Raising a lower bound with T1 and T2 operators, a few at a time: 4 electrons in 6 orbitals of dimethylzinc with its Zn–C3 bond stretched to 5.00 Å

Dimethylzinc (C₂H₆Zn, SMILES C[Zn]C, with its heavy atoms numbered from the left), with its Zn–C3 bond stretched from 2.04 to 5.00 Å. Its heavy atoms lie along y. Bond lengths in Å: C1–Zn 2.04. We keep 4 electrons in 6 delocalized RHF/def2-SVP orbitals, named by their main parts, and freeze the other 44. Filled in the mean field: 1 = σ(C1–Zn), 2 = σ(Zn–C3). Empty: 3 = σ*(C1–Zn–C3) + py(Zn), 4 = px(Zn), 5 = pz(Zn), 6 = σ*(C1–Zn–C3) − py(Zn).

Let a_p and b_p remove an up and a down electron from orbital p, and E_pq = a_p†a_q + b_p†b_q. Then H = Σ h_pq E_pq + ½ Σ (pq|rs) (E_pq E_rs − δ_qr E_ps) is defined by these rounded integrals, with h_pq = h_qp and (pq|rs) = (qp|rs) = (rs|pq). Any others are set to zero. That can drop small repulsion integrals, apart from their mean field, which we add to h. With that and the rounding, this H is only a model of the active space. Energies are in millihartree.
h11 = −1276, h22 = −837, h33 = −837, h44 = −740, h55 = −740, h66 = −618, h12 = 47, h13 = −51, h16 = −28, h23 = 42, h26 = 47, h36 = −61
(11|11) = 482, (11|22) = 155, (11|33) = 219, (11|44) = 299, (11|55) = 299, (11|66) = 407, (22|22) = 322, (22|33) = 275, (22|44) = 173, (22|55) = 173, (22|66) = 164, (33|33) = 280, (33|44) = 233, (33|55) = 233, (33|66) = 225, (44|44) = 352, (44|55) = 309, (44|66) = 291, (55|55) = 352, (55|66) = 291, (66|66) = 374
(12|12) = 19, (13|13) = 38, (14|14) = 30, (15|15) = 30, (16|16) = 77, (23|23) = 138, (24|24) = 13, (25|25) = 13, (26|26) = 17, (34|34) = 29, (35|35) = 29, (36|36) = 37, (45|45) = 22, (46|46) = 24, (56|56) = 24
(11|12) = −56, (11|13) = 69, (11|16) = 42, (11|23) = −85, (11|26) = −38, (11|36) = 69, (22|12) = 10, (22|13) = −9, (22|23) = 102, (22|26) = 4, (22|36) = −24, (33|12) = 7, (33|13) = −10, (33|23) = 28, (33|26) = 6, (33|36) = −19, (44|12) = 6, (44|13) = −18, (44|16) = −33, (44|23) = −83, (44|26) = 5, (55|12) = 6, (55|13) = −18, (55|16) = −33, (55|23) = −83, (55|26) = 5, (66|12) = −36, (66|13) = 44, (66|16) = 36, (66|23) = −80, (66|26) = −24, (66|36) = 48
(12|13) = −26, (12|16) = −24, (12|26) = 14, (12|36) = −22, (13|16) = 38, (13|26) = −20, (13|36) = 31, (14|24) = 15, (14|34) = −23, (14|46) = −21, (15|25) = 15, (15|35) = −23, (15|56) = −21, (16|23) = −4, (16|26) = −18, (16|36) = 25, (23|26) = −9, (23|36) = −9, (24|34) = −19, (24|46) = −5, (25|35) = −19, (25|56) = −5, (26|36) = −23, (34|46) = 9, (35|56) = 9

E₀ is the lowest energy of this finite-basis H for N↑ = 2 up and N↓ = 2 down electrons. Write u_p = a_p†a_p and d_p = b_p†b_p for the occupations. ⟨H⟩ is linear in the moments, the expectation values of normal-ordered products, which make up the reduced density matrices (RDMs). As H is real, we can take the state to be real, so that a product and its adjoint have the same moment. We also average every state over exchanging up and down, so that ⟨d1⟩ = ⟨u1⟩ and so on. Minimizing ⟨H⟩ over all values of the moments that meet a chosen set of necessary conditions is a semidefinite program, and gives a lower bound (the variational 2-RDM method, or bootstrap).

The N-representability conditions that we impose are:
- Sum rules: ⟨(N↑ − 2)X⟩ = ⟨(N↓ − 2)X⟩ = 0, where X is 1, a_p†a_q or b_p†b_q.
- The square O†O has ⟨O†O⟩ ≥ 0 for every real combination O of the operators in a chosen basis, so that their moment matrix ⟨A†B⟩ is positive semidefinite. It has a block for each way of changing N↑ and N↓, up to exchanging them: a†a (with b†b and 1), a†b, aa, ba, a†a†, a†b†, a and a†. Complete blocks give the P (pair), Q (hole pair) and G (particle–hole) conditions.

For a cubic operator O, the three-body terms cancel in the anticommutator {O†, O} = O†O + OO†, which we take as its square. So ⟨{O†, O}⟩ ≥ 0 is one more condition on the same moments (Erdahl). Cubic operators in the basis get blocks of their own, with entries ⟨{A†, B}⟩. The blocks are a†aa (with b†ba) and b†aa, which if complete give the T2 condition, and aaa and baa, which give T1. As in the T2′ condition, block a†aa can also take linear operators L′ and L″, through ⟨(O + L′)†(O + L′) + (O + L″)(O + L″)†⟩ ≥ 0. We still write this as ⟨{O†, O}⟩, counting L′ and L″ among O's terms and marking them, as in a1′ and a1″.

This H is small enough to diagonalize, so we do that first. To make a trial state, we take the main kets of the exact lowest state, and optimize and round their amplitudes. This trial state, which we don't normalize, gives an upper bound. In its kets, pq creates the singlet pair a_p†b_q† + a_q†b_p†, and pp creates a_p†b_p†.
ψ = 500|11 22⟩ − 313|11 33⟩ − 82|11 23⟩ − 32|22 66⟩ + 30|13 26⟩ + 21|33 66⟩ + 18|12 44⟩ + 18|12 55⟩ − 18|22 36⟩ − 16|22 44⟩ − 16|22 55⟩ − 14|13 22⟩ + 14|16 23⟩ − 12|12 33⟩ + 11|13 44⟩ + 11|13 55⟩ − 11|22 33⟩ − 11|26 33⟩ + 11|33 44⟩ + 11|33 55⟩ + 9|11 36⟩ − 9|12 66⟩ − 7|13 66⟩ + 5|23 66⟩ − 4|11 26⟩ + 4|26 44⟩ + 4|26 55⟩ − 3|16 33⟩ + 3|23 44⟩ + 3|23 55⟩ + 2|36 44⟩ + 2|36 55⟩
Its energy is U ≈ −2943.522, and its correlation energy, counted from its first ket, is 104. The orbitals hold 1.97, 1.41, 0.58, 0.01, 0.01 and 0.02 electrons. By the gap we mean U minus the lower bound, and by a gain or loss a rise or fall of the lower bound. We also use E₀ to judge our progress and decide when to stop.

We start with every linear and quadratic operator in the basis. The bound is then −2946.045.

At each step we look for single operators or small groups that would rule out the current minimizer, and shortlist them, mainly by cheap estimates that use ψ. We try each candidate by solving again, and keep the one that raises the bound most per operator. Those that we show or work through are picked afterwards: the winner, and a sample that favours large gains and violations. Choices are made before rounding, and ties or very near ties are broken arbitrarily. Gains, losses and computed bounds follow from the rounded gaps, so a very small gain or loss shows as zero. Moments, matrix entries, weights and other diagnostics are each rounded from unrounded values, so they can disagree in the last digits, or show as zero when small. Numbers are computed in floating point unless they are called proved. Proved bounds are rounded outwards, and the windows between them come from the printed numbers, as do percentages. By the minimizer we mean the optimal moments, taken near their analytic centre if they aren't unique.

The dual solution is a certificate: it writes ⟨H⟩ as the bound plus nonnegative terms, such as weighted squares. A term's slack is its value in ψ, so the slacks add up to the gap and show where the bound, or ψ, falls short. In a tight certificate, an operator's square can therefore have a large weight only if the operator nearly annihilates ψ. A certificate's split into squares isn't unique, so squares that we quote in different places can come from different splits.

Step 1. The gap is 2.523. We try 32 candidates, and show 4.
Terms with most slack, taking at most one from each block: the square of a3†a6 + b3†b6 + u1 + d1 + … with weight 41 has 0.5; the square of b4a4 + b5a5 − 0.27 b6a1 − 0.27 b1a6 + … with weight 210 has 0.19; the square of a1†b1 + 0.64 a6†b6 − 0.51 a2†b3 + 0.41 a2†b2 + … with weight 36 has 0.18.
The off-diagonal moments that lower the minimizer's energy most, relative to ψ, are ⟨d1a1†a3⟩ = −0.030 (−0.022 in ψ; coefficient 276 in ⟨H⟩, counting every term with this moment), ⟨a2†b3†b2a3⟩ = 0.010 (0.017 in ψ; coefficient 276 in ⟨H⟩) and ⟨a1†b1†b6a6⟩ = −0.073 (−0.063 in ψ; coefficient 154 in ⟨H⟩).
Gains from some candidates: b1†a2a1, b1†a3a1, b2†a3a2, b3†a3a2 and b6†a6a2 → 0.288; b4†a4a2 → 0.020; b6a3a1, b3a6a1, b1a6a2 and b1a6a3 → 0.044; b6a3a1, b3a6a1 and b1a6a3 → 0.030.
A larger group can help where its members can't. So when progress is slow, we may also add many of a block's operators at once, and repeatedly drop those that the certificate needs least. Of the groups along the way that are small enough for one step (never over 14) and keep over 15% of the gain that the pruning starts with, we take the one that gains most per operator. Blocks that are hardly violated or lack fewer than four operators are left out. A dash means that the operators added gain too little to be worth pruning, or that pruning left no such group. In blocks a†aa, b†aa and baa the pruning starts from only 64 of the missing operators.
block | lowest eigenvalue if complete | missing operators | gain from all | group left by pruning | its gain | per operator
a†aa | −0.015 | 318 | 2.480 | u2a1, b1†b2a1, b1†b3a1, b1†b2a2, b1†b3a2, b1†b2a3, b1†b3a3, b1†b6a3, b1†b3a6, b1†b6a6, d2a1, d3a1, a1′, a3″ | 0.384 | 0.027
b†aa | −0.0056 | 90 | 2.254 | b1†a2a1, b1†a3a1, b1†a3a2, b2†a3a2, b3†a3a2, b4†a4a2, b4†a4a3, b5†a5a2, b5†a5a3, b6†a6a2 | 0.740 | 0.074
baa | −0.0045 | 90 | 1.122 | b1a2a1, b2a2a1, b3a3a1, b1a6a1, b1a3a2, b5a5a2, b2a6a2, b3a6a2, b1a6a3, b2a6a3, b3a6a3, b6a6a3, b4a6a4, b5a6a5 | 0.306 | 0.022
We keep b1†a2a1, b1†a3a1, b1†a3a2, b2†a3a2, b3†a3a2, b4†a4a2, b4†a4a3, b5†a5a2, b5†a5a3 and b6†a6a2.

Step 2. The gap is 1.783. We try 29 candidates, and show 6.
Terms with most slack: the square of a1†a3 + b1†b3 + 0.89 a3†a6 − 1.48 + … with weight 69 has 0.52; the square of b6a1 + b1a6 − 0.29 b3a3 + 0.24 b3a2 + … with weight 141 has 0.23.
Off the diagonal, the energy is lowered most by ⟨a1†b1†b6a6⟩ = −0.072 (−0.063 in ψ; coefficient 154 in ⟨H⟩), ⟨d1a1†a3⟩ = −0.026 (−0.022 in ψ; coefficient 276 in ⟨H⟩) and ⟨a1†b1†b6a3⟩ = −0.031 (−0.027 in ψ; coefficient 152 in ⟨H⟩).
Gains from some candidates: b1†a6a3 → 0.020; b1†a6a3, b2†a3a1 and b6†a2a1 → 0.137; b1†a6a3 and b3†a2a1 → 0.097; b2†a6a1 → 0.022; b3†a2a1 and b6†a2a1 → 0.112; b5†a6a5 → 0.000.
We again add many operators at once and prune them. In blocks a†aa, b†aa and baa the pruning starts from only 64 of the missing operators.
block | lowest eigenvalue if complete | missing operators | gain from all | group left by pruning | its gain | per operator
a†aa | −0.012 | 318 | 1.740 | – | – | –
b†aa | −0.0047 | 80 | 1.514 | b1†a6a3, b2†a3a1, b6†a2a1, b6†a3a1, b6†a6a1, b6†a3a2, b6†a6a3 | 0.830 | 0.119
baa | −0.0052 | 90 | 0.950 | b1a2a1, b2a2a1, b3a3a1, b1a6a1, b3a6a1, b1a3a2, b5a5a2, b2a6a2, b3a6a2, b2a6a3, b3a6a3, b6a6a3, b4a6a4, b5a6a5 | 0.211 | 0.015
We keep b1†a6a3, b2†a3a1, b6†a2a1, b6†a3a1, b6†a6a1, b6†a3a2 and b6†a6a3.

In tables, O combines the new operators, and perhaps some already in the basis, so that its square has a negative average at the minimizer.

Steps 3 and 4, showing only what we keep:
step | gap | add | O | ⟨{O†, O}⟩ | in ψ | gain
3 | 0.953 | b3†a6a3 | (no short one found with round coefficients and a sizeable violation) | – | – | 0.098
4 | 0.855 | b1†a6a2 | b2†a3a2 + 0.9 b6†a6a3 − 0.5 b3†a3a2 + 0.15 b1†a6a2 − 0.1 b6†a2a1 | −0.00093 | 0.0021 | 0.068

If a square averages to −v at the minimizer, forcing it up to zero should raise the bound by about kv²/2, where k is its stiffness. A new operator often gains more than that, since it allows other squares too. One extra solve gives the stiffness of every square: 1/k = gᵀ(∇²Φ)⁻¹g, where g is the gradient of that average with respect to the independent moments, and Φ = −μ Σ log det is the interior-point solver's barrier, summed over the blocks and scalar inequalities, at the central path's point with μ = gap/200.

Step 5. The gap is 0.787. We try 18 candidates, and show 7.
Terms with most slack: the square of a2†a3 + b2†b3 + 0.83 u2 + 0.83 d2 + … with weight 61 has 0.16; the square of b3a3 − 0.6 b3a2 − 0.6 b2a3 + 0.44 b2a2 + … with weight 73 has 0.10; the square of b1†a3a2 + 0.8 b1†a3a1 + 0.79 b4†a4a2 + 0.79 b5†a5a2 + … with weight 88 has 0.07.
add | lowest eigenvector of the enlarged matrix | eigenvalue −v | eigenvector's square in ψ | k | kv²/2 | gain
b1†a6a1 | 0.6 b1†a3a2 + 0.4 b1†a6a1 − 0.4 b2†a3a2 + 0.3 b1†a3a1 + … | −0.00083 | 0.0014 | 64000 | 0.022 | 0.052
b2†a2a1 | 0.7 b2†a2a1 + 0.4 b1†a3a1 − 0.3 b1†a2a1 + 0.3 b6†a6a1 + … | −0.0017 | 0.00015 | 10000 | 0.014 | 0.047
b2†a6a1, b2†a6a2, b3†a2a1 | 0.6 b2†a3a1 + 0.5 b2†a6a1 − 0.3 b3†a2a1 − 0.3 b2†a6a2 + … | −0.0029 | 0.00013 | 16000 | 0.067 | 0.131
b3†a2a1 | 0.7 b2†a3a1 − 0.4 b3†a2a1 + 0.3 b6†a3a2 − 0.3 b2†a3a2 + … | −0.0017 | 0.00076 | 22000 | 0.032 | 0.041
b3†a3a1 | 0.7 b3†a3a1 + 0.4 b2†a3a2 − 0.3 b1†a2a1 + 0.3 b6†a3a2 + … | −0.0018 | 0.00012 | 11000 | 0.018 | 0.040
b3†a6a2 | 0.6 b6†a6a3 + 0.5 b6†a6a1 + 0.4 b2†a3a2 + 0.1 b3†a6a2 + … | −0.00060 | 0.00049 | 60000 | 0.011 | 0.025
b4†a4a1 | 0.7 b4†a4a1 + 0.7 b4†a4a3 + … | −0.00010 | <0.000001 | 62000 | <0.001 | 0.000
We keep b1†a6a1. To see why b1†a6a1 and b2†a3a1 go together, note that b1†a6a1|13 26⟩ = b2†a3a1|11 33⟩. These kets have amplitudes 30 and −313 in ψ, so they cancel in b1†a6a1 + 0.096 b2†a3a1. Its square averages to 0.0055 in ψ, against 0.0085 for b1†a6a1 alone.

Step 6. The gap is 0.735. We try 17 candidates, and show 9.
Slack in each block or other part of the certificate, leaving out any that rounds to zero: a†a 0.30, a†b 0.03, ba 0.20, a†b† 0.06, b†aa 0.15.
(a) The minimizer has ⟨u5d5⟩ = 0.0040 (0.0036 in ψ) and ⟨u2u5⟩ = 0.0012 (0.0016 in ψ). For A = b5†a5a1 and B = b5†a5a2,
⟨{A†, A}⟩ = ⟨u5⟩ + ⟨u1u5⟩ − ⟨u1d5⟩ − ⟨u5d5⟩ = 0.00001
⟨{A†, B}⟩ = ⟨u5a1†a2⟩ − ⟨d5a1†a2⟩ = 0.00013, ⟨{B†, B}⟩ = ⟨u5⟩ + ⟨u2u5⟩ − ⟨u2d5⟩ − ⟨u5d5⟩ = 0
So O = A − B has ⟨{O†, O}⟩ = −0.00025, against 0 in ψ.
Adding b5†a5a1 would give the enlarged matrix the lowest eigenvalue −0.00012, whose eigenvector's square has stiffness 76000, which suggests a gain of 0.001. It gains 0.000.
(b) The minimizer has ⟨u5d5⟩ = 0.0040 (0.0036 in ψ) and ⟨u2u5⟩ = 0.0012 (0.0016 in ψ). For A = b5†a5a2 and B = b5†a6a5,
⟨{A†, A}⟩ = ⟨u5⟩ + ⟨u2u5⟩ − ⟨u2d5⟩ − ⟨u5d5⟩ = 0
⟨{A†, B}⟩ = −⟨u5a2†a6⟩ + ⟨d5a2†a6⟩ = 0.00011, ⟨{B†, B}⟩ = ⟨u5⟩ + ⟨u5u6⟩ − ⟨u5d5⟩ − ⟨u5d6⟩ = 0.00008
So O = A − 0.7B has ⟨{O†, O}⟩ = −0.00011, against 0 in ψ.
Adding b5†a6a5 would give eigenvalue −0.000082 and stiffness 54000, so we expect less than 0.001. It gains 0.000.
(c) The minimizer has ⟨u1u3⟩ = 0.2808 (0.2838 in ψ). For A = b2†a3a1, B = b3†a2a1, C = b6†a3a2 and D = b1†a6a2,
⟨{A†, A}⟩ = ⟨u2⟩ + ⟨u1u3⟩ − ⟨u1d2⟩ − ⟨u2d3⟩ = 0.26689
⟨{A†, B}⟩ = −⟨a2†b2†b3a3⟩ = 0.42526, ⟨{B†, B}⟩ = ⟨u3⟩ + ⟨u1u2⟩ − ⟨u1d3⟩ − ⟨u2d3⟩ = 0.6801
⟨{A†, C}⟩ = −⟨a1†b6†b2a2⟩ = −0.00072, ⟨{B†, C}⟩ = ⟨a1†b6†b3a3⟩ = −0.00042, ⟨{C†, C}⟩ = ⟨u6⟩ + ⟨u2u3⟩ − ⟨u2d6⟩ − ⟨u3d6⟩ = 0.0017
⟨{A†, D}⟩ = 0, ⟨{B†, D}⟩ = ⟨a1†b1†b6a3⟩ = −0.0290, ⟨{C†, D}⟩ = −⟨a1†b3†b6a6⟩ = 0.0059, ⟨{D†, D}⟩ = ⟨u1⟩ − ⟨u1d2⟩ − ⟨u1d6⟩ + ⟨u2u6⟩ = 0.286
So O = A − 0.63B + 0.4C − 0.07D has ⟨{O†, O}⟩ = −0.00059, against 0.0018 in ψ.
Adding b3†a2a1 would give eigenvalue −0.0014 and stiffness 40000, so we expect 0.039. It gains 0.050.
Gains from other candidates: b2†a6a1 → 0.022; b2†a6a1, b2†a6a2 and b3†a2a1 → 0.105; b2†a6a1, b3†a2a1 and b3†a6a2 → 0.148; b2†a6a2 → 0.014; b3†a3a1 → 0.030; b4†a6a4 → 0.000.
We keep b3†a2a1.

Step 7. The gap is 0.685. We try 16 candidates, and show 6.
The minimizer has ⟨d2a1†a2⟩ = −0.0033 (−0.0014 in ψ; coefficient 40 in ⟨H⟩) and ⟨d1a1†a2⟩ = 0.0040 (0.0060 in ψ; coefficient −224 in ⟨H⟩). For A = b2†a2a1, B = b1†a2a1, C = b6†a6a1 and D = b3†a2a1,
⟨{A†, A}⟩ = ⟨u2⟩ + ⟨u1u2⟩ − ⟨u1d2⟩ − ⟨u2d2⟩ = 0.0209
⟨{A†, B}⟩ = ⟨a1†a2⟩ − ⟨d1a1†a2⟩ − ⟨d2a1†a2⟩ = 0.00545, ⟨{B†, B}⟩ = ⟨u1⟩ + ⟨u1u2⟩ − ⟨u1d1⟩ − ⟨u1d2⟩ = 0.0035
⟨{A†, C}⟩ = −⟨a2†b6†b2a6⟩ = −0.0033, ⟨{B†, C}⟩ = −⟨a1†b6†b2a6⟩ = 0.0013, ⟨{C†, C}⟩ = ⟨u6⟩ + ⟨u1u6⟩ − ⟨u1d6⟩ − ⟨u6d6⟩ = 0.0060
⟨{A†, D}⟩ = ⟨a2†a3⟩ − ⟨d1a2†a3⟩ − ⟨d2a2†a3⟩ = 0.1114, ⟨{B†, D}⟩ = ⟨a1†a3⟩ − ⟨d1a1†a3⟩ − ⟨d2a1†a3⟩ = 0.0215, ⟨{C†, D}⟩ = −⟨a2†b6†b3a6⟩ = −0.0009, ⟨{D†, D}⟩ = ⟨u3⟩ + ⟨u1u2⟩ − ⟨u1d3⟩ − ⟨u2d3⟩ = 0.680
So O = A − 0.8B + 0.6C − 0.14D has ⟨{O†, O}⟩ = −0.0015, against 0.00068 in ψ.
Adding b2†a2a1 would give eigenvalue −0.0022 and stiffness 15000, so we expect 0.036. It gains 0.091.
Other candidates:
add | eigenvector | −v | in ψ | k | kv²/2 | gain
b3†a3a1 | 0.7 b3†a3a1 − 0.6 b1†a2a1 + 0.3 b3†a3a2 + 0.2 b6†a6a1 + … | −0.0025 | 0.00016 | 12000 | 0.038 | 0.061
b3†a6a1 | 0.5 b3†a3a2 + 0.4 b3†a6a1 + 0.4 b6†a6a2 + 0.3 b6†a3a2 + … | −0.00026 | 0.00048 | 170000 | 0.006 | 0.021
b3†a6a2 | 0.7 b6†a6a3 + 0.4 b3†a6a3 + 0.3 b6†a6a1 + 0.2 b3†a6a2 + … | −0.00077 | 0.00036 | 55000 | 0.016 | 0.045
b5†a5a1 | 0.7 b5†a5a2 − 0.7 b5†a5a1 − 0.1 b5†a5a3 + … | −0.00013 | <0.000001 | 79000 | 0.001 | 0.000
b5†a6a5 | 0.8 b5†a5a2 − 0.5 b5†a6a5 + 0.3 b5†a5a3 + … | −0.000076 | <0.0000001 | 56000 | <0.001 | 0.000
We keep b2†a2a1, which takes two electrons from σ(C1–Zn) and σ(Zn–C3) and puts one into σ(Zn–C3). The new certificate has b2†a2a1 in the square of b6†a6a2 − 0.93 b1†a3a2 + 0.9 b3†a3a2 + 0.5 b2†a2a1 + …, with weight 56.

Step 8. The gap is 0.594. We try 13 candidates, and show 9.
The minimizer has ⟨u5u6⟩ = 0.00030 (0.00005 in ψ) and ⟨u5d5⟩ = 0.00382 (0.00358 in ψ). For A = b5†b6a5,
⟨{A†, A}⟩ = ⟨u5⟩ − ⟨u5u6⟩ − ⟨u5d5⟩ + ⟨u5d6⟩ = −0.000051
So O = A has ⟨{O†, O}⟩ = −0.000051, against 0 in ψ.
Adding b5†b6a5 would give eigenvalue −0.000051 and stiffness 210000, so we expect less than 0.001. It gains 0.000.
Other candidates:
add | eigenvector | −v | in ψ | k | kv²/2 | gain
b2†a6a1 | 0.6 b2†a3a1 + 0.5 b2†a6a1 − 0.3 b3†a2a1 − 0.3 b2†a2a1 + … | −0.00061 | 0.000090 | 73000 | 0.014 | 0.022
b2†a6a2, b2†a6a3, b3†a6a2 | 0.6 b3†a6a2 − 0.4 b2†a6a2 + 0.4 b3†a6a3 + 0.3 b6†a6a2 + … | −0.0015 | 0.00006 | 89000 | 0.10 | 0.178
b2†a6a3 | 0.9 b6†a6a3 + 0.4 b6†a6a1 + 0.2 b3†a6a3 + 0.06 b2†a6a3 + … | −0.00048 | 0.00011 | 95000 | 0.011 | 0.026
b3†a3a1 | 0.6 b3†a3a1 − 0.6 b2†a2a1 + 0.3 b2†a3a1 − 0.3 b3†a3a2 + … | −0.00085 | 0.00018 | 68000 | 0.025 | 0.039
b3†a6a1 | 0.5 b3†a6a1 + 0.5 b6†a6a2 + 0.4 b3†a3a2 + 0.3 b6†a3a2 + … | −0.00033 | 0.00045 | 120000 | 0.007 | 0.019
b3†a6a2 | 0.8 b6†a6a3 + 0.4 b6†a6a1 + 0.3 b3†a6a3 + 0.1 b3†a6a2 + … | −0.00066 | 0.00011 | 67000 | 0.015 | 0.035
b4†a6a4 | 0.9 b4†a4a2 − 0.4 b4†a6a4 + 0.2 b4†a4a3 + … | −0.000042 | <0.0000001 | 77000 | <0.001 | 0.000
b5†a5a1 | 0.7 b5†a5a1 + 0.7 b5†a5a3 − 0.06 b5†a5a2 + … | −0.00013 | <0.000001 | 70000 | 0.001 | 0.000
We keep b2†a6a2, b2†a6a3 and b3†a6a2. Note that (b3†a6a2)†|11 33⟩ = −(b2†a6a3)†|11 22⟩. These kets have amplitudes −313 and 500 in ψ, so they cancel in the adjoint of b3†a6a2 − 0.63 b2†a6a3. Its square averages to 0.0032 in ψ, against 0.27 for b3†a6a2 alone. The new certificate has b2†a6a3 in the square of b6†a6a2 + 0.77 b3†a6a2 − 0.6 b1†a3a2 − 0.31 b2†a6a3 + …, with weight 100, and its cross terms with b2†a6a3 supply 48 of the coefficient 276 of ⟨a2†b2†b3a3⟩ in ⟨H⟩.

Step 9. The gap is 0.416. We try 7 candidates.
Terms with most slack: the square of a3†a6 + b3†b6 − 0.97 a2†a3 − 0.97 b2†b3 + … with weight 24 has 0.09; the square of b6a6 + 0.27 b6a1 + 0.27 b1a6 + 0.18 b3a3 + … with weight 427 has 0.05; the square of a1†b1† + 0.18 a1†b6† + 0.18 a6†b1† + 0.14 a1†b3† + … with weight 300 has 0.045.
The minimizer has ⟨u2u5⟩ = 0.0013 (0.0016 in ψ). For A = b5†a5a2 and B = b5†a6a5,
⟨{A†, A}⟩ = ⟨u5⟩ + ⟨u2u5⟩ − ⟨u2d5⟩ − ⟨u5d5⟩ = 0.000001
⟨{A†, B}⟩ = −⟨u5a2†a6⟩ + ⟨d5a2†a6⟩ = 0.000089, ⟨{B†, B}⟩ = ⟨u5⟩ + ⟨u5u6⟩ − ⟨u5d5⟩ − ⟨u5d6⟩ = 0.00015
So O = A − 0.5B has ⟨{O†, O}⟩ = −0.000051, against 0 in ψ.
Adding b5†a6a5 would give eigenvalue −0.000043 and stiffness 130000, so we expect less than 0.001. It gains 0.001.
Other candidates:
add | eigenvector | −v | in ψ | k | kv²/2 | gain
b2†a6a1 | 0.6 b2†a6a1 + 0.5 b2†a3a1 − 0.3 b2†a6a2 − 0.3 b3†a2a1 + … | −0.00071 | 0.00017 | 37000 | 0.009 | 0.022
b3†a3a1 | 0.6 b3†a3a1 − 0.6 b2†a2a1 + 0.3 b3†a2a1 − 0.2 b3†a3a2 + … | −0.00058 | 0.00014 | 120000 | 0.020 | 0.035
b3†a6a1 | 0.5 b3†a6a1 − 0.4 b3†a6a2 − 0.3 b2†a3a1 + 0.3 b3†a3a2 + … | −0.00031 | 0.00020 | 100000 | 0.005 | 0.016
b4†a4a1 | 0.8 b4†a4a3 + 0.6 b4†a4a1 + 0.05 b4†a4a2 + … | −0.00027 | <0.000001 | 56000 | 0.002 | 0.002
b4†a6a4 | 0.9 b4†a4a2 − 0.4 b4†a6a4 + 0.2 b4†a4a3 − 0.03 b6†a6a1 + … | −0.000043 | 0.0000002 | 130000 | <0.001 | 0.001
b5†a5a1 | 0.8 b5†a5a3 + 0.6 b5†a5a1 + 0.05 b5†a5a2 + … | −0.00027 | <0.000001 | 56000 | 0.002 | 0.002
We keep b3†a3a1. Note that b3†a3a1|11 23⟩ = b3†a2a1|11 22⟩. These kets have amplitudes −82 and 500 in ψ, so they cancel in b3†a3a1 + 0.16 b3†a2a1. Its square averages to 0.0024 in ψ, against 0.020 for b3†a3a1 alone. The new certificate has b3†a3a1 in the square of b6†a6a2 + 0.9 b2†a2a1 − 0.75 b3†a3a1 − 0.3 b3†a2a1 + …, with weight 56, and its cross terms with b3†a3a1 supply 76 of the coefficient 276 of ⟨a2†b3†b2a3⟩ in ⟨H⟩.

Step 10. The gap is 0.381. We try 6 candidates, and show 5.
Slack by part: a†a 0.141, a†b 0.013, aa 0.004, ba 0.104, a†b† 0.045, b†aa 0.074.
(a) The minimizer has ⟨u3d4⟩ = 0.0011 (0.0007 in ψ). For A = b4†a4a3 and B = b4†a4a1,
⟨{A†, A}⟩ = ⟨u4⟩ + ⟨u3u4⟩ − ⟨u3d4⟩ − ⟨u4d4⟩ = 0.00000
⟨{A†, B}⟩ = ⟨u4a1†a3⟩ − ⟨d4a1†a3⟩ = −0.00025, ⟨{B†, B}⟩ = ⟨u4⟩ + ⟨u1u4⟩ − ⟨u1d4⟩ − ⟨u4d4⟩ = 0.00017
So O = A + 0.7B has ⟨{O†, O}⟩ = −0.00027, against 0 in ψ.
Adding b4†a4a1 would give eigenvalue −0.00020 and stiffness 95000, so we expect 0.002. It gains 0.001.
(b) The minimizer has ⟨u1a3†a6⟩ = −0.0063 (−0.0055 in ψ; coefficient 124 in ⟨H⟩) and ⟨u1u6⟩ = 0.0025 (0.0030 in ψ). For A = b2†a6a1, B = b2†a3a1, C = b3†a2a1 and D = b2†a6a2,
⟨{A†, A}⟩ = ⟨u2⟩ + ⟨u1u6⟩ − ⟨u1d2⟩ − ⟨u2d6⟩ = 0.00283
⟨{A†, B}⟩ = ⟨u1a3†a6⟩ − ⟨d2a3†a6⟩ = −0.01058, ⟨{B†, B}⟩ = ⟨u2⟩ + ⟨u1u3⟩ − ⟨u1d2⟩ − ⟨u2d3⟩ = 0.26850
⟨{A†, C}⟩ = −⟨a2†b2†b6a3⟩ = −0.01332, ⟨{B†, C}⟩ = −⟨a2†b2†b3a3⟩ = 0.42479, ⟨{C†, C}⟩ = ⟨u3⟩ + ⟨u1u2⟩ − ⟨u1d3⟩ − ⟨u2d3⟩ = 0.67779
⟨{A†, D}⟩ = ⟨u6a1†a2⟩ − ⟨d2a1†a2⟩ = 0.00316, ⟨{B†, D}⟩ = ⟨a1†a3†a6a2⟩ = 0.01216, ⟨{C†, D}⟩ = ⟨a1†b2†b3a6⟩ = 0.01913, ⟨{D†, D}⟩ = ⟨u2⟩ + ⟨u2u6⟩ − ⟨u2d2⟩ − ⟨u2d6⟩ = 0.0217
So O = A + 0.93B − 0.56C − 0.2D has ⟨{O†, O}⟩ = −0.00025, against 0.0017 in ψ.
Adding b2†a6a1 would give eigenvalue −0.00064 and stiffness 86000, so we expect 0.018. It gains 0.032.
Gains from other candidates: b3†a6a1 → 0.020; b4†a6a4 → 0.000; b5†a6a5 → 0.000.
We keep b2†a6a1. Since b2†a6a1 takes an electron from the nearly empty orbital 6, and its adjoint puts an electron into the nearly full σ(C1–Zn), both nearly annihilate ψ, and its square averages to only 0.0035 there. The new certificate has b2†a6a1 in the square of b6†a6a3 + 0.96 b1†a2a1 + 0.93 b4†a4a2 + 0.71 b2†a6a1 + …, with weight 45.

Step 11. The gap is 0.349. We try 6 candidates, and show 5.
add | eigenvector | −v | in ψ | k | kv²/2 | gain
b3†a6a1 | 0.7 b3†a6a1 + 0.4 b2†a6a1 − 0.3 b3†a6a2 − 0.2 b2†a2a1 + … | −0.00047 | 0.00012 | 230000 | 0.025 | 0.055
b4†a4a1 | 0.7 b4†a4a3 + 0.6 b4†a4a1 − 0.4 b4†a4a2 + … | −0.00020 | <0.000001 | 120000 | 0.002 | 0.001
b4†a6a4 | b4†a4a2 − 0.2 b4†a6a4 − 0.07 b6†a6a1 + 0.05 b4†a4a3 + … | −0.000019 | 0.0000011 | 320000 | <0.001 | 0.000
b5†a5a1 | 0.7 b5†a5a3 + 0.6 b5†a5a1 − 0.4 b5†a5a2 + … | −0.00020 | <0.000001 | 120000 | 0.002 | 0.001
b5†a6a5 | b5†a5a2 − 0.2 b5†a6a5 − 0.07 b6†a6a1 + 0.05 b5†a5a3 + … | −0.000019 | 0.0000011 | 320000 | <0.001 | 0.000
We keep b3†a6a1. Since b3†a6a1 takes an electron from the nearly empty orbital 6, and its adjoint puts an electron into the nearly full σ(C1–Zn), both nearly annihilate ψ, and its square averages to only 0.0020 there. The new certificate has b3†a6a1 in the square of b3†a6a1 + 0.74 b2†a6a1 + 0.71 b3†a3a2 − 0.66 b2†a2a1 + …, with weight 68, and its cross terms with b3†a6a1 supply 100 of the coefficient 168 of ⟨a2†a3⟩ in ⟨H⟩.

Step 12. The gap is 0.294. We try 5 candidates, and show 4.
Terms with most slack: the square of a1†a6 + b1†b6 − a2†a6 − 1.07 + … with weight 33 has 0.07; the square of a1†b1† + 0.22 a2†b2† + 0.17 a1†b6† + 0.17 a6†b1† + … with weight 286 has 0.044.
Gains from some candidates: b4†a4a1 → 0.001; b4†a6a4 → 0.000; b5†a5a1 → 0.001; b5†a6a5 → 0.000.
We again add many operators at once and prune them. In blocks a†aa and baa the pruning starts from only 64 of the missing operators.
block | lowest eigenvalue if complete | missing operators | gain from all | group left by pruning | its gain | per operator
a†aa | −0.0020 | 318 | 0.258 | – | – | –
b†aa | −0.00017 | 62 | 0.025 | b4†a4a1, b5†a5a1 | 0.019 | 0.010
baa | −0.00066 | 90 | 0.133 | b1a3a1, b1a6a1, b3a6a1, b6a6a1, b6a6a2, b3a6a3, b6a6a3, b4a6a4, b5a6a5 | 0.065 | 0.0072
We keep b4†a4a1 and b5†a5a1.

Step 13. The gap is 0.275. We try 2 candidates.
Slack by part: a†a 0.112, a†b 0.013, ba 0.062, a†b† 0.042, b†aa 0.046.
Gains from some candidates: b4†a6a4 → 0.000; b5†a6a5 → 0.000.
We again add many operators at once and prune them. In blocks a†aa and baa the pruning starts from only 64 of the missing operators.
block | lowest eigenvalue if complete | missing operators | gain from all | group left by pruning | its gain | per operator
a†aa | −0.0018 | 318 | 0.239 | – | – | –
b†aa | −0.000050 | 60 | 0.006 | b4†a6a4, b5†a6a5 | 0.006 | 0.0030
baa | −0.00054 | 90 | 0.122 | b1a3a1, b1a6a1, b2a6a1, b3a6a1, b6a6a1, b2a3a2, b2a6a2, b6a6a2, b1a6a3, b3a6a3, b6a6a3, b4a6a4, b5a6a5 | 0.081 | 0.0062
We keep b1a3a1, b1a6a1, b2a6a1, b3a6a1, b6a6a1, b2a3a2, b2a6a2, b6a6a2, b1a6a3, b3a6a3, b6a6a3, b4a6a4 and b5a6a5.

Step 14. The gap is 0.194. We try 21 candidates, and show 7.
add | eigenvector | −v | in ψ | k | kv²/2 | gain
b5†a6a5 | 0.8 b5†a5a3 + 0.4 b5†a5a1 + 0.4 b5†a5a2 − 0.4 b5†a6a5 + … | −0.000025 | 0.0000001 | 250000 | <0.001 | 0.000
b2a2a1, b2a3a1 | 0.9 b1a6a1 + 0.2 b6a6a1 + 0.2 b3a6a1 − 0.1 b2a6a1 + … | −0.0000076 | 0.000092 | 29000000 | 0.001 | 0.002
b6a3a1 | 0.9 b1a6a1 + 0.2 b6a6a1 + 0.1 b3a6a1 + 0.023 b6a3a1 + … | −0.0000020 | 0.000093 | 66000000 | <0.001 | 0.001
b4a4a1 | 0.9 b1a6a1 + 0.2 b6a6a1 + 0.1 b3a6a1 − 0.03 b4a4a1 + … | −0.000012 | 0.000088 | 86000000 | 0.006 | 0.004
b5a5a1 | 0.9 b1a6a1 + 0.2 b6a6a1 + 0.1 b3a6a1 − 0.03 b5a5a1 + … | −0.000012 | 0.000088 | 86000000 | 0.006 | 0.004
b3a3a2, b1a6a2 | 0.6 b1a6a1 − 0.4 b2a3a2 − 0.3 b2a6a1 + 0.3 b2a6a2 + … | −0.000070 | 0.000028 | 1100000 | 0.003 | 0.004
b1a6a2 | 0.8 b1a6a1 − 0.2 b2a6a1 + 0.2 b2a6a2 − 0.2 b1a6a2 + … | −0.000040 | 0.000051 | 1700000 | 0.001 | 0.003
We keep b4a4a1, which takes three electrons from σ(C1–Zn) and px(Zn).

Step 15. The gap is 0.190. We try 23 candidates, and show 6.
Terms with most slack: the square of a1†a6 + b1†b6 − 0.47 a2†a6 − 0.83 + … with weight 73 has 0.033; the square of b1a6a1 + 0.18 b6a6a1 + 0.16 b3a6a1 − 0.15 b2a3a2 + … with weight 332 has 0.033.
add | eigenvector | −v | in ψ | k | kv²/2 | gain
b5†a6a5 | 0.8 b5†a5a3 + 0.4 b5†a5a2 + 0.4 b5†a5a1 − 0.3 b5†a6a5 + … | −0.000025 | 0.0000001 | 290000 | <0.001 | 0.001
b2a2a1, b2a3a1 | 0.9 b1a6a1 + 0.2 b6a6a1 + 0.2 b3a6a1 − 0.1 b2a3a2 + … | −0.0000048 | 0.000086 | 34000000 | <0.001 | 0.002
b3a2a1, b3a6a2 | 0.9 b1a6a1 + 0.2 b6a6a1 − 0.2 b2a3a2 + 0.1 b3a6a1 + … | −0.0000033 | 0.000082 | 60000000 | <0.001 | 0.001
b5a5a1 | 0.9 b1a6a1 + 0.2 b6a6a1 + 0.1 b3a6a1 − 0.03 b5a5a1 + … | −0.0000089 | 0.000081 | 89000000 | 0.004 | 0.003
b3a3a2, b1a6a2 | 0.5 b1a6a1 − 0.4 b2a3a2 − 0.3 b2a6a1 + 0.3 b2a6a2 + … | −0.000078 | 0.000029 | 1000000 | 0.003 | 0.005
b1a6a2 | 0.8 b1a6a1 − 0.3 b2a6a1 + 0.2 b2a6a2 − 0.2 b1a6a2 + … | −0.000044 | 0.000049 | 1500000 | 0.001 | 0.004
We keep b1a6a2.

Step 16. The gap is 0.186. We try 20 candidates, and show 7.
Slack by part: a†a 0.062, a†b 0.021, ba 0.048, b†aa 0.027, baa 0.028.
Gains from some candidates: b4†a6a4 → 0.001; b5†a6a5 → 0.001; b1a2a1 → 0.001; b1a2a1, b2a2a1 and b3a6a2 → 0.002; b5a5a1 → 0.003; b3a3a2 → 0.001; b3a6a2 and b2a6a3 → 0.003.
We again add many operators at once and prune them. In blocks a†aa and baa the pruning starts from only 64 of the missing operators.
block | lowest eigenvalue if complete | missing operators | gain from all | group left by pruning | its gain | per operator
a†aa | −0.0012 | 318 | 0.150 | – | – | –
b†aa | −0.000042 | 60 | 0.002 | – | – | –
baa | −0.00030 | 75 | 0.033 | b1a2a1, b2a2a1, b3a2a1, b2a3a1, b1a3a2, b3a3a2, b4a4a3, b5a5a3 | 0.018 | 0.0023
We keep b5a5a1, which takes three electrons from σ(C1–Zn) and pz(Zn).

With 46 operators added, the bound is −2943.705 and the gap is 0.183. We stop here, after trying one more step and undoing it, because its best candidate, b1a2a1, b2a2a1, b3a2a1, b2a3a1, b3a3a1, b6a3a1, b1a3a2, b3a3a2, b4a4a2, b5a5a2, b4a4a3 and b5a5a3, found by adding many operators at once and pruning them, would gain 0.026, which is only 0.0022 per operator.

To judge what completing one block would gain, we can add up kv²/2 over the negative eigenvectors that it would have at the last minimizer:
block | lowest eigenvalue | Σ kv²/2 | gain
a†aa | −0.0012 | 0.24 | 0.147
b†aa | −0.000023 | 0.002 | 0.003
aaa | 0 | 0 | 0.000
baa | −0.00031 | 0.016 | 0.030
Completing every cubic block would leave a gap of 0.035.

A cheaper search takes the candidate with the highest score per operator at each step, without trying the others. Let −v be the lowest eigenvalue that the candidate's block would have at the minimizer, and s the average in ψ of that eigenvector's square. From the same start, each score picks up to 17 operators, and stops sooner if it finds no candidate that fits. These are its picks, and the gap after each:
By the violation v: b1†a2a1 and b3†a3a2 → 2.473; b1†a3a1 → 2.428; b2†a3a2 → 2.325; b6†a6a2 → 2.235; b2†a2a1 → 2.203; b2†a3a1, b2†a6a1 and b3†a2a1 → 2.028; b3†a3a1 → 1.972; b1†a3a2 and b6†a2a1 → 1.848; b1†a6a1 → 1.740; b6†a6a3 → 1.696; b1†a6a2 → 1.529; b6†a3a2 → 1.289; b6†a3a1 → 1.180.
By the relative violation v/(v + s): b4†b1a4 → 2.519; b4†b2a4 → 2.519; b4†b3a4 → 2.485; b4†b6a4 → 2.469; b5†b1a5 → 2.463; b5†b2a5 → 2.463; b5†b3a5 → 2.377; b5†b6a5 → 2.359; b4†a4a2 → 2.351; b4†a4a1 → 2.351; b4†a4a3 → 2.341; b4†a6a4 → 2.341; b5†a5a2 → 2.323; b5†a5a1 → 2.321; b5†a5a3 → 2.281; b5†a6a5 → 2.280; u4a6 → 2.280.
By their product v²/(v + s): b1†a2a1 and b3†a3a2 → 2.473; b1†a3a1 and b2†a3a2 → 2.325; b6†a6a2 → 2.235; b4†a4a2 → 2.176; b5†a5a2 → 2.046; b4†a4a3 → 2.012; b5†a5a3 → 1.882; b6†a6a3 → 1.831; b2†a3a1, b2†a6a1 and b3†a2a1 → 1.649; b2†a2a1 → 1.598; b1†a3a2 → 1.528; b1†a6a2 → 1.454; b6†a2a1 → 1.387.
By the estimate kv²/2, capped at gap × v/(v + s): b1†a2a1, b1†a3a1, b2†a3a2 and b3†a3a2 → 2.325; b6†a6a2 → 2.235; b1†a6a1, b1†a3a2, b3†a2a1 and b6†a2a1 → 1.967; b2†a2a1, b2†a3a1 and b2†a6a1 → 1.803; b6†a3a1, b6†a6a1 and b6†a3a2 → 1.500; b1†a6a2 → 1.376; b6†a6a3 → 1.112.
The search above, which also added many operators at once and pruned them, left 0.953 after 17 operators.

The sum-of-squares certificate for the conditions that we chose, rounded to rational numbers and verified in exact arithmetic, proves E₀ ≥ −2943.705. These are some of its main squares:
weight | operator | slack
339 | b1a6a1 + 0.19 b6a6a1 + 0.16 b3a6a1 − 0.15 b2a3a2 + … | 0.025
249 | b4†a4a2 + 0.55 b4†a4a3 + 0.37 b6†a6a3 + 0.18 b2†a3a1 + … | 0.003
225 | b6†a6a2 + 0.36 b6†a6a3 + 0.28 b3†a6a2 + 0.27 b3†a3a2 + … | 0.004
197 | b1†a3a2 − 0.4 b6†a3a2 − 0.36 b3†a6a2 + 0.26 b4†a4a3 + … | 0.006
162 | b1†a2a1 + 0.76 b1†a3a1 − 0.4 b6†a3a2 − 0.3 b6†a6a3 + … | 0.005
108 | b3†a3a2 − 0.59 b2†a3a2 + 0.42 b6†a6a1 + 0.41 b3†a6a1 + … | 0.003

With the trial state, we have proved −2943.705 ≤ E₀ ≤ −2943.521, a window of 0.184, or 0.18% of ψ's correlation energy. Our earlier diagonalization gave E₀ ≈ −2943.556, so the lower bound is off by 0.149 and the upper by 0.035.